Is there a complete gap above band 1 of a face-centred cubic lattice with space group F432?

An atom in the infinite continuum has H = −∇² + V with

V = −6 cos x cos y cos z − 0.8 (sin 5x sin 3y sin z − sin 5x sin y sin 3z + cyclic).

Lengths are in units of a/2π and energies of (2πħ/a)²/2m, for a cube of side a. Reciprocal vectors G = (h, j, l) have integer entries that are all even or all odd, and |G|² = h² + j² + l². Bound Δ = min E₂(k) − max E₁(k), over the whole Brillouin zone of the primitive cell. “+ cyclic” adds the two images, under x → y → z → x, of all the terms before it in its sum.

Bounds are rounded outwards (lower ones down, upper ones up), and squared distances are rounded up. Percentages and bounds on Δ come from the printed numbers, unless marked “before rounding” or “by slope”.

Term by term V ≥ −(6×1 + 0.8×6) = −10.8, and subdividing the cell proves V ≥ v = −6.01. Treated as separate oscillators (uncertified), the wells give Δ ≈ 3.5.

well at (in units of π) | per primitive cell | V | curvatures κ | quanta √(2κ) | lowest level
(0, 0, 0) | 1 | −6.00 | 6.00, 6.00, 6.00 | 3.46, 3.46, 3.46 | −0.81
(0.12, 0.27, 0.43) | 24 | −2.68 | 4.10, 27.3, 36.6 | 2.86, 7.39, 8.56 | 6.73

Symmetry and time reversal leave 1/48 of the zone, a polyhedron with corners Γ = (0, 0, 0), L = (1/2, 1/2, 1/2), X = (1, 0, 0), U = (1, 1/4, 1/4), K = (3/4, 3/4, 0) and W = (1, 1/2, 0), where |k|² ≤ 5/4. Plane waves up to a cutoff give upper bounds. On the rest H(k) ≥ d(G) = (|G| − |k|max)² − 6.01. If every d exceeds 1.6, subtracting Σ V|G⟩⟨G|V/(d − 1.6) over them (Schur) gives a lower matrix, whose levels below 1.6 are lower bounds at every k. Where a coarse search puts the edges, the two matrices give:

G² up to | waves | least d | E₁ at W | E₂ at X
8 | 27 | (√11 − 1.12)² − 6.01 ≈ −1.2 | ≤ −1.18, no lower bound | ≤ 0.77, no lower bound
16 | 65 | (√19 − 1.12)² − 6.01 ≈ 4.5 | [−1.468, −1.390] | [0.423, 0.504]
27 | 169 | (√32 − 1.12)² − 6.01 ≈ 14.6 | [−1.4123, −1.4072] | [0.465, 0.489]
40 | 283 | (√43 − 1.12)² − 6.01 ≈ 23.6 | [−1.4106, −1.4085] | [0.4759, 0.4799]
56 | 459 | (√59 − 1.12)² − 6.01 ≈ 37.0 | [−1.40989, −1.40956] | [0.47703, 0.47795]

With 459 waves, the symmetry points and corners show that Δ ≤ 0.48 + 1.41 = 1.89:

k | levels for V = 0 | E₁ | E₂
Γ | 0, 3 (×8) | [−1.59, −1.58] | [1.46, 1.47]
L | 3/4 (×2) | [−1.46, −1.45] | [0.48, 0.49]
X | 1 (×2) | [−1.42, −1.41] | [0.47, 0.48]
W | 5/4 (×4) | [−1.41, −1.40] | [0.68, 0.69]
U | 9/8 (×3) | [−1.42, −1.41] | [0.58, 0.59]

In between, use that H(k) − |k|² is affine in k. Cut the domain into eight cells and freeze the lowest state of each centre. Its energy is at least E₁ and convex in k, so the corners prove E₁ ≤ −1.17:

corners (worst 6 cells) | top Ritz value there
Γ, X, U, (1/2, 1/4, 0) | −1.22, −1.21, −1.17, −1.46
Γ, L, (1/2, 1/8, 1/8), (1/2, 1/4, 0) | −1.41, −1.22, −1.47, −1.45
Γ, L, (3/8, 3/8, 0), (1/2, 1/4, 0) | −1.41, −1.22, −1.47, −1.45
(1/2, 1/8, 1/8), L, U, (1/2, 1/4, 0) | −1.44, −1.31, −1.24, −1.42
(3/8, 3/8, 0), L, K, (1/2, 1/4, 0) | −1.44, −1.31, −1.24, −1.42
(1/2, 1/4, 0), L, U, W | −1.34, −1.29, −1.32, −1.27

For E₂, cut the domain afresh, and in each cell add to the lower matrix a large multiple of the projector on the centre's lowest state. That has rank one, so the least eigenvalue μ is still at most E₂. For any point c, μ − |k − c|² is concave in k, so its least value at the corners bounds the whole cell. With rounded entries this gives E₂ ≥ 0.32, as the worst cell keeps the better bound that the same test gave on a larger cell, from which it was cut:

corners (worst 6 cells) | μ there | c | squared distance to c | least difference | bound kept from a larger cell
Γ, L, (3/8, 3/8, 0), (1/2, 1/4, 0) | 1.31, 0.28, 0.75, 0.72 | L | 0.75, 0, 0.29, 0.32 | 0.28 | 0.32 on Γ, L, K, (1/2, 1/4, 0)
(1/2, 1/8, 1/8), L, U, (1/2, 1/4, 0) | 0.71, 0.42, 0.43, 0.71 | (0.74, 0.38, 0.38) | 0.19, 0.09, 0.11, 0.22 | 0.32 | –
Γ, X, U, W | 0.94, 0.39, 0.49, 0.57 | (0.77, 0.07, 0) | 0.60, 0.06, 0.15, 0.24 | 0.33 | –
(1/4, 1/4, 1/4), L, (1/2, 1/8, 1/8), (1/2, 1/4, 0) | 0.79, 0.36, 0.75, 0.73 | L | 0.19, 0, 0.29, 0.32 | 0.36 | –
(3/8, 3/8, 0), L, K, (1/2, 1/4, 0) | 0.72, 0.42, 0.55, 0.71 | (0.58, 0.58, 0.34) | 0.20, 0.04, 0.18, 0.24 | 0.37 | –
(1/2, 1/4, 0), L, U, W | 0.63, 0.47, 0.51, 0.58 | (0.72, 0.44, 0.33) | 0.20, 0.09, 0.13, 0.20 | 0.38 | –

Conversely, E₁ ≥ −1.40989 at W and E₂ ≤ 0.47795 at X, so Δ ≤ 1.88784. The slack is the distance to that, as a share of its size. Now bisect the worst cell repeatedly, each half keeping its parent's bound if that is better. Here the corner values and distances aren't rounded. For comparison, the last column uses only that √(E + 6.01) has slope at most 1 in k, with at least as many cells.

cells | max E₁ ≤ | min E₂ ≥ | Δ ≥ | slack | time | Δ ≥, by slope
3 + 3 | −0.98 | 0.31 | 1.29 | 32% | 1.5 s | −5.29
8 + 8 | −1.17 | 0.32 | 1.49 | 21% | 5.0 s | −3.39
40 + 40 | −1.33 | 0.45 | 1.78 | 5.7% | 29 s | −0.88
200 + 200 | −1.397 | 0.477 | 1.874 | 0.73% | 150 s | 0.48
800 + 200 | −1.4077 | 0.4770 | 1.8847 | 0.17% | 220 s | 1.08

So 1.8847 ≤ Δ ≤ 1.88784, and the gap is complete. Before rounding, the cutoff's uncertainty in the two levels behind the upper bound makes up 40% of this interval. Discarding the cells whose bounds rule them out puts the minimum within 0.07 of X, up to symmetry. The oscillator estimate is about 1.9 times the gap.

The same proof at other depths gives:

V scaled by | max E₁ | min E₂ | Δ
0.25 | [0.78, 0.79] | [0.85, 0.86] | [0.06, 0.08]
0.5 | [0.15, 0.17] | [0.84, 0.85] | [0.67, 0.70]
0.75 | [−0.59, −0.57] | [0.70, 0.72] | [1.27, 1.31]
1 | [−1.40989, −1.4077] | [0.4770, 0.47795] | [1.8847, 1.88784]